Raising a 2-RDM bound without knowing the answer: one C=C bond and one C–C σ bond of methylenecyclobutane with its H6–C1–C2–C3 dihedral at 0°

Methylenecyclobutane (C₅H₈, SMILES C=C1CCC1, with its heavy atoms numbered from the left), with its H6–C1–C2–C3 dihedral at 0°. Bond lengths in Å: C1–C2 1.32; C2–C3 1.51. We keep 6 electrons in 6 localized RHF/6-31G orbitals, and freeze the other 32. Filled in the mean field: 1 = σ(C1–C2), 2 = σ(C2–C3), 3 = π(C1–C2). Empty: 4 = π*(C1–C2), 5 = σ*(C2–C3), 6 = σ*(C1–C2).

H = Σ h_pq E_pq + ½ Σ (pq|rs)(E_pq E_rs − δ_qr E_ps), where E_pq = a_p†a_q + b_p†b_q, and a and b annihilate up and down electrons. Our bounds are for this finite model, defined by these rounded integrals, with h_pq = h_qp, (pq|rs) = (qp|rs) = (rs|pq) and all others zero. Repulsion integrals under 10 were replaced by their mean field. All energies are in millihartree.
h11 = −3407, h22 = −2906, h33 = −2490, h44 = −2299, h55 = −1987, h66 = −2068, h12 = −104, h15 = −30, h16 = 162, h25 = −367, h26 = 48, h34 = 227, h56 = 78
(11|11) = 762, (11|22) = 406, (11|33) = 516, (11|44) = 525, (11|55) = 423, (11|66) = 690, (22|22) = 692, (22|33) = 359, (22|44) = 405, (22|55) = 635, (22|66) = 418, (33|33) = 453, (33|44) = 466, (33|55) = 361, (33|66) = 502, (44|44) = 508, (44|55) = 410, (44|66) = 534, (55|55) = 632, (55|66) = 436, (66|66) = 680
(12|12) = 14, (13|13) = 65, (14|14) = 26, (15|15) = 21, (16|16) = 145, (23|23) = 16, (24|24) = 23, (25|25) = 156, (26|26) = 18, (34|34) = 138, (35|35) = 12, (36|36) = 27, (45|45) = 22, (46|46) = 42, (56|56) = 24
(11|15) = −20, (11|25) = 113, (11|26) = −23, (11|34) = −10, (22|12) = 16, (22|15) = 31, (22|16) = −87, (22|25) = 12, (22|26) = 12, (22|34) = −113, (33|25) = 78, (33|26) = −12, (44|16) = −16, (44|25) = 96, (44|34) = −19, (55|12) = 10, (55|15) = 22, (55|16) = −95, (55|25) = 10, (55|26) = 12, (55|34) = −111, (66|15) = −17, (66|25) = 118, (66|26) = −15
(12|15) = 15, (12|16) = −11, (12|25) = 12, (12|26) = −11, (12|56) = −14, (13|23) = 12, (13|24) = −17, (13|45) = −14, (13|46) = 48, (14|36) = 26, (15|26) = −11, (15|56) = −18, (16|25) = −41, (16|34) = 108, (16|56) = −13, (23|24) = −18, (23|35) = 12, (23|45) = −17, (24|35) = −15, (24|45) = 21, (24|46) = −13, (25|34) = −39, (26|34) = −11, (26|56) = 18, (34|56) = −11, (35|45) = −15, (45|46) = −11

We want a good lower bound on the energy E of the lowest singlet, and will compare with a trial state only at the end. The variational 2-RDM (two-electron reduced density matrix) lower bound, or bootstrap, is a semidefinite program. Its unknowns are the one- and two-body moments (expectation values), and it minimizes ⟨H⟩ under conditions that the true state meets. The moments that it finds, the minimizer, need not be those of any state. They can be taken real, and averaged over spin rotations and the changes of orbitals' signs that leave H unchanged. We start with the sum rules ⟨N⟩ = 6, ⟨E_pq N⟩ = 6⟨E_pq⟩ and ⟨S²⟩ = 0, and with ⟨O†O⟩ ≥ 0 for every O that removes two electrons (the P condition), adds two (Q) or moves one (G). At each step we try further conditions, going on to larger ones, up to a limit, if none gains much. We shortlist them by their results, and from that list keep the cheapest that gains at least nine tenths as much as the best.

For orbital 1, say, α1 = a1†a1, β1 = b1†b1, α1′ = 1 − α1, n1 = E11, m1 = 2 − n1, S1 is its spin, and z1, s1 and d1 project on zero, single and double occupation. Numbers are computed in floating point unless they are called proved. Proved bounds are rounded outwards. Unproved energies and gains can be off by 1 in their last digit, as we round them so that they add up. Working uses the printed numbers, an expectation value given without working uses the unrounded moments, and a 0 may be a small number rounded.

Step 1. P, Q and G give −10835.077. We show a few of the moments, rounded, in units of 10⁻⁴.
moment | meaning | minimizer
n4 | electrons in π*(C1–C2) | 702
m3 | holes in π(C1–C2) | 699
m2 | holes in σ(C2–C3) | 188
m3n4 | holes in π(C1–C2) times electrons in π*(C1–C2) | 1313
m2n5 | holes in σ(C2–C3) times electrons in σ*(C2–C3) | 362
m1n6 | holes in σ(C1–C2) times electrons in σ*(C1–C2) | 221
S1·S6 | spin correlation of σ(C1–C2) and σ*(C1–C2) | −46
S4·S6 | spin correlation of π*(C1–C2) and σ*(C1–C2) | −45
S1·S3 | spin correlation of σ(C1–C2) and π(C1–C2) | −39
E43² | a pair from π(C1–C2) to π*(C1–C2) | −3378
E52² | a pair from σ(C2–C3) to σ*(C2–C3) | −1790
E61E43 | electrons from σ(C1–C2) to σ*(C1–C2) and from π(C1–C2) to π*(C1–C2) | −1602

Erdahl's T1 condition is ⟨O†O + OO†⟩ ≥ 0 for any sum O of products of three annihilators. The three-body terms cancel. T2 is like T1, but for products of a creator followed by two annihilators. The negative eigenvalues of the whole T1 matrix, over spin orbitals, add up to −716 in those units, with most weight on products of the orbitals 245 (13%), 136 (9%), 235 (8%) and 256 (5%). Those of T2 add up to −3481, led by 3†25 (4%), 4†25 (4%), 2†24 (3%) and 4†34 (3%).

To find the numbered tests, we scan thousands of simple inequalities at the minimizer, and pick a few that it breaks, favouring short ones with a large estimated gain.

(1) The spin of σ*(C1–C2) can't pair fully with σ(C1–C2) and π*(C1–C2) at once. They have spin j ≤ 1, and its product with a spin ½ is at least −(j + 1)/2. So S6·(S1 + S4) ≥ −s6.
⟨s6 + S1·S6 + S4·S6⟩ = 79 + (−46) + (−45) = −12, which is impossible.

(2) W = S4·S5 − S1·S5 vanishes unless σ*(C2–C3) has an unpaired electron. If only orbital 4 has one too, W ≥ −¾, and if only 1 has, W ≥ −¼. If both have, W is 0 in the quartet and ±½√3 in the doublets. So, rounding down, W ≥ −⅞ s5.
⟨⅞ s5 + S4·S5 − S1·S5⟩ = ⅞(7) + (−12) − 5 ≈ −10.9, which is impossible.

Braces limit O to some orbitals. Three sets in braces give the orbitals for each of O's three factors. We can ask that a few orbitals have a positive reduced density matrix, with only the electron numbers and spins that the other orbitals can complete. Its higher moments are new unknowns, shared with any other condition on those orbitals.
A condition's cost is its number of Lagrange multipliers: one for an equation or inequality, and r(r + 1)/2 for each spin block with r rows, which makes 2034 for P, Q and G. Its least eigenvalue is that of its matrix at the current minimizer, in the moments' units, with a row for each distinct product of operators. Its gain is the rise in the bound when we add it and solve again. A density matrix has a row for each allowed state. Higher moments are chosen to make the least eigenvalue as large as possible, even where kept conditions share them.
To search for good orbitals for a type of condition, we estimate the gains of many choices, solve with up to three of the most promising, and list the best. Other candidates may just take the orbitals of a numbered test. In all we solve with 15 conditions, and list 7.
condition | cost | least eigenvalue | gain
(1) alone | 1 | – | 0.123
T1 on {2,4,5} | 37 | −7.7 | 0.298
T1 on {2,4}{2,4}{3,5} | 39 | −18 | 0.472
(1) for every choice of orbitals | 60 | – | 0.266
density matrix of {2,3,5} | 105 | −1.2 | 0.451
(2) for every choice of orbitals | 120 | – | 0.135
T2 on {2,5}†{2,5}{3,4} | 172 | −30 | 1.035
We keep T2 on {2,5}†{2,5}{3,4}, and the bound rises to −10834.042.

Step 2. The unit is now 10⁻⁵. From here on we mostly pick moments that have changed a lot, or that a test below depends on.
moment | meaning | last minimizer | minimizer
d6 | σ*(C1–C2) doubly occupied | 359 | 358
z2 | σ(C2–C3) empty | 887 | 790
m3n6 | holes in π(C1–C2) times electrons in σ*(C1–C2) | 1173 | 1197
S5·S6 | spin correlation of σ*(C2–C3) and σ*(C1–C2) | 27 | −54
E51E62 | electrons from σ(C1–C2) to σ*(C2–C3) and from σ(C2–C3) to σ*(C1–C2) | −757 | 1011

The negative eigenvalues of T1 add up to −6724, led by 136 (10%), 245 (10%), 256 (7%) and 235 (7%). Those of T2 add up to −30208, led by 3†25 (4%), 4†16 (3%), 4†25 (3%) and 4†34 (3%).

(3) This tests the amplitude for moving a pair from σ(C2–C3) to π(C1–C2) with the T1 operators u = a2b2a5, v = b2a3a4 and w = a3b3a5, writing (u,v) for ⟨u†v + vu†⟩.
(u,u) = ⟨α2β2α5 + α2′β2′α5′⟩ = ⟨α5 + α2′β2′ − α2′α5 − β2′α5⟩ = 875 + 790 − 837 − 811 = 17
(v,v) = ⟨β2α3α4 + β2′α3′α4′⟩ = ⟨α4 + β2′α3′ − β2′α4 − α3′α4⟩ = 3438 + 341 − 270 − 3342 = 167
(w,w) = ⟨α3β3α5 + α3′β3′α5′⟩ = ⟨α5 + α3′β3′ − α3′α5 − β3′α5⟩ = 875 + 3008 − 239 − 254 = 3390
(u,v) = ⟨−a2†a5†a4a3⟩ = 55
(u,w) = ⟨a3†b3†b2a2⟩ = 429
(v,w) = ⟨−a5†b3†b2a4⟩ = −504
For O = 5u − 3v − w, (O,O) = 25(17) + 9(167) + 3390 − 30(55) − 10(429) + 6(−504) = −3646, which is impossible.

(4) The spin of π(C1–C2) can couple to σ*(C1–C2) only while that holds one electron, and S3·S6 is −¾ in a singlet and ¼ in a triplet. So S3·S6 ≤ ¼ s6.
⟨¼ s6 − S3·S6⟩ = ¼(813) − 244 ≈ −41, which is impossible.

(5) X = α1′ + α3′ − α6 takes integer values, so X(X − 1) ≥ 0.
⟨½X(X − 1)⟩ = ⟨α6 + α1′α3′ − α1′α6 − α3′α6⟩ = 764 + 134 − 709 − 218 = −29, which is impossible.

Occupation probabilities are only the diagonal of a density matrix: each pattern of up and down electrons on the orbitals gets a nonnegative probability.
We solve with 19 conditions, and list 10.
condition | cost | least eigenvalue | gain
(3) alone | 1 | – | 0.268
density matrix of {3,6} | 15 | −20 | 0.029
occupation probabilities of {2,3,5} | 36 | −1.7 | 0.029
density matrix of {2,3,5} | 105 | −7.8 | 0.310
density matrix of {1,3,6} | 105 | −6.1 | 0.174
T2 on {3,4}†{1,5}{2,6} | 172 | −151 | 0.434
T1 on {2,3,4,5} | 220 | −185 | 0.497
T1 on {1,2,5,6} | 220 | −138 | 0.625
density matrices of {2,3,4}, {2,3,5} and {3,4,6} | 315 | −10 | 0.405
T1 on {2,4}{1,2,4}{3,5,6} | 345 | −203 | 1.072
We keep T1 on {2,4}{1,2,4}{3,5,6}, and the bound rises to −10832.970.

Step 3. The unit is now 10⁻⁴.
moment | meaning | last minimizer | minimizer
n6 | electrons in σ*(C1–C2) | 153 | 148
z1 | σ(C1–C2) empty | 36 | 33
m2m3 | holes in σ(C2–C3) times holes in π(C1–C2) | 117 | 60
m2n4 | holes in σ(C2–C3) times electrons in π*(C1–C2) | 105 | 64
E53² | a pair from π(C1–C2) to σ*(C2–C3) | −128 | −226

The negative eigenvalues of T1 add up to −335, led by 256 (8%), 146 (7%), 235 (7%) and 126 (7%). Those of T2 add up to −1527, led by 4†25 (3%), 6†46 (3%), 4†34 (3%) and 1†25 (2%).

(6) This tests the amplitude for moving two electrons from π(C1–C2) and π*(C1–C2) to σ(C1–C2) and σ*(C1–C2) with the T1 operators u = a1b1a6, v = a1a2b6, w = a1b3a4 and x = a2b2a6.
(u,u) = ⟨α1β1α6 + α1′β1′α6′⟩ = ⟨α6 + α1′β1′ − α1′α6 − β1′α6⟩ = 74 + 33 − 68 − 36 = 3
(v,v) = ⟨α1α2β6 + α1′α2′β6′⟩ = ⟨β6 + α1′α2′ − α1′β6 − α2′β6⟩ = 74 + 11 − 36 − 15 = 34
(w,w) = ⟨α1β3α4 + α1′β3′α4′⟩ = ⟨α4 + α1′β3′ − α1′α4 − β3′α4⟩ = 338 + 34 − 19 − 298 = 55
(x,x) = ⟨α2β2α6 + α2′β2′α6′⟩ = ⟨α6 + α2′β2′ − α2′α6 − β2′α6⟩ = 74 + 76 − 11 − 15 = 124
(u,v) = ⟨−a2†b6†b1a6⟩ = 8
(u,w) = ⟨a6†b1†b3a4⟩ = −14
(u,x) = ⟨a2†b2†b1a1⟩ = 17
(v,w) = ⟨−a2†b6†b3a4⟩ = −4
(v,x) = ⟨a6†b2†b6a1⟩ = −8
(w,x) = 0
For O = 7u − 2v + 2w − x, (O,O) = 49(3) + 4(34) + 4(55) + 124 − 28(8) + 28(−14) − 14(17) − 8(−4) + 4(−8) − 4(0) = −227, which is impossible.

The stability condition is ⟨[O†, [H, O]]⟩ ≥ 0 for every combination O of the E_pq, which keeps N and S and so can't lower the energy.
We solve with 18 conditions, and list 9.
condition | cost | least eigenvalue | gain
(6) alone | 1 | – | 0.108
(6) with any coefficients | 10 | −4.4 | 0.120
occupation probabilities of {1,2,5} | 36 | 0.21 | 0.000
T1 on {1,2,6} | 37 | −2.3 | 0.015
density matrix of {2,3,6} | 105 | −0.89 | 0.101
density matrices of {1,2,5}, {1,4,5} and {2,3,6} | 315 | −0.89 | 0.239
T1 on {1,2,3}{1,2,3}{4,5,6} | 423 | −8.2 | 0.592
T2 on {1,2,5,6}†{1,2}{5,6} | 664 | −5.9 | 0.084
stability condition | 666 | – | 0.000
We keep T1 on {1,2,3}{1,2,3}{4,5,6}, and the bound rises to −10832.378.

Step 4.
moment | meaning | last minimizer | minimizer
n5 | electrons in σ*(C2–C3) | 175 | 171
m2n4 | holes in σ(C2–C3) times electrons in π*(C1–C2) | 64 | 81
n4n5 | electrons in π*(C1–C2) times electrons in σ*(C2–C3) | 57 | 74
E41² | a pair from σ(C1–C2) to π*(C1–C2) | −210 | −277
E52E43 | electrons from σ(C2–C3) to σ*(C2–C3) and from π(C1–C2) to π*(C1–C2) | 487 | 543

The negative eigenvalues of T1 add up to −247, led by 235 (13%), 146 (13%), 156 (6%) and 125 (6%). Those of T2 add up to −1068, led by 4†25 (4%), 4†34 (4%), 2†24 (3%) and 2†23 (3%).

(7) This tests the amplitude for moving an electron from σ(C2–C3) to σ*(C1–C2) with the T1 operators u = a2a3a5, v = a2a4a5 and w = a3a5a6.
(u,u) = ⟨α2α3α5 + α2′α3′α5′⟩ = ⟨α5 + α2′α3′ − α2′α5 − α3′α5⟩ = 86 + 10 − 80 − 15 = 1
(v,v) = ⟨α2α4α5 + α2′α4′α5′⟩ = ⟨α2′ − α2′α4 − α2′α5 + α4α5⟩ = 87 − 19 − 80 + 13 = 1
(w,w) = ⟨α3α5α6 + α3′α5′α6′⟩ = ⟨α3′ − α3′α5 − α3′α6 + α5α6⟩ = 339 − 15 − 18 + 9 = 315
(u,v) = ⟨−a4†a3α2′ + a4†a3α5⟩ = −(−1) + 0 = 1
(u,w) = ⟨−a6†a2α3′ + a6†a2α5⟩ = −(−26) + 1 = 27
(v,w) = ⟨−a3†a6†a4a2⟩ = −15
For O = 10u − 7v − w, (O,O) = 100(1) + 49(1) + 315 − 140(1) − 20(27) + 14(−15) = −426, which is impossible.

We solve with 21 conditions, and list 10.
condition | cost | least eigenvalue | gain
(7) with any coefficients | 6 | −3.0 | 0.071
density matrix of {2,3,6} | 105 | −0.76 | 0.057
T1 on {1,6}{3,4}{1,2,6} | 157 | −5.4 | 0.174
density matrices of {1,4,5} and {2,3,6} | 210 | −0.76 | 0.090
T1 on {1,2,5,6} | 220 | −6.5 | 0.145
T2 on {1,2,6}†{3,4}{1,2,6} | 837 | −9.3 | 0.191
T1 on {1,2,3,4,6} | 875 | −9.2 | 0.348
density matrices of {1,2,3,6} and {1,2,5,6} | 1720 | −0.43 | 0.747
T2 on {1,2,3,4}†{1,6}{2,3,4,6} | 2236 | −9.5 | 0.252
all of T1 | 2695 | −15 | 0.887
We keep all of T1, and the bound rises to −10831.491.

Step 5.
moment | meaning | last minimizer | minimizer
m1m2 | holes in σ(C1–C2) times holes in σ(C2–C3) | 57 | 15
m2n4 | holes in σ(C2–C3) times electrons in π*(C1–C2) | 81 | 32
n4n5 | electrons in π*(C1–C2) times electrons in σ*(C2–C3) | 74 | 24
E41E63 | electrons from σ(C1–C2) to π*(C1–C2) and from π(C1–C2) to σ*(C1–C2) | 133 | 108
E61E34 | electrons from σ(C1–C2) to σ*(C1–C2) and from π*(C1–C2) to π(C1–C2) | 360 | 354

The whole T1 matrix has hardly any negative part. The negative eigenvalues of T2 add up to −137, led by 4†34 (11%), 3†34 (7%), 5†25 (5%) and 6†16 (4%).

T2′ extends T2 by letting each of its two squares add its own single annihilators, on any of the same orbitals, to O.
We solve with 9 conditions, and list 5.
condition | cost | least eigenvalue | gain
density matrix of {1,2,3,6} | 860 | −0.06 | 0.126
T1 on {1,2,3,4,5} | 875 | 0.36 | 0.000
T2′ on {1,2,3,6}†{1,3,4,6}{1,2,3,4,6} | 6491 | −4.8 | 0.167
T2′ on {1,2,3,4,6} | 10455 | −5.5 | 0.205
T2′ on {1,2,3,4,5,6}†{1,3,4,6}{1,2,3,4,6} | 14076 | −9.0 | 0.418
We keep T2′ on {1,2,3,4,5,6}†{1,3,4,6}{1,2,3,4,6}, and the bound rises to −10831.073.

We stop here, as the conditions have grown too costly.

How much is still missing? The bound has risen by 4.004, while the sum of T2's negative eigenvalues, in units of 10⁻⁴, has gone from −3481 to −25. But that sum can't see what T2 itself misses, so a small one doesn't mean a small gap. To know, we need an upper bound.
A configuration lists the number of electrons in each orbital. The upper bound comes from a trial state, here the lowest singlet eigenvector, at −10830.743. Its main configurations, with their weights rounded down, are 222000 95.3%, 220200 2.6%, 121101 0.74%, 202020 0.65%, 022002 0.23%, 211110 0.16%. So the gap was 4.334 and is now 0.330, with 92% of it closed.

These five additions cost 17711. Leaving out each addition in turn would lose 0.000, 0.000, 0.000, 0.179 and 0.418. So T1 on {1,2,3}{1,2,3}{4,5,6}, for one, could now be dropped. For comparison, P, Q and G would leave 0.748 with all of T1 at a cost of 2695, or 0.085 with all of T2′ at a cost of 30201.

For the conditions that we kept, the Lagrange multipliers write H as a constant plus terms with nonnegative expectation values (a sum-of-squares certificate, too long to print). Rounding them and the trial state, checking in exact arithmetic and rounding the result outwards proves −10831.074 ≤ E ≤ −10830.743.
Evaluating the certificate in the trial state shows where the remaining gap is, rounded so as to add up: 0.013 in P, 0.016 in Q, 0.105 in G, 0.069 in all of T1 and 0.127 in T2′ on {1,2,3,4,5,6}†{1,3,4,6}{1,2,3,4,6}. The other conditions have under 0.001 each.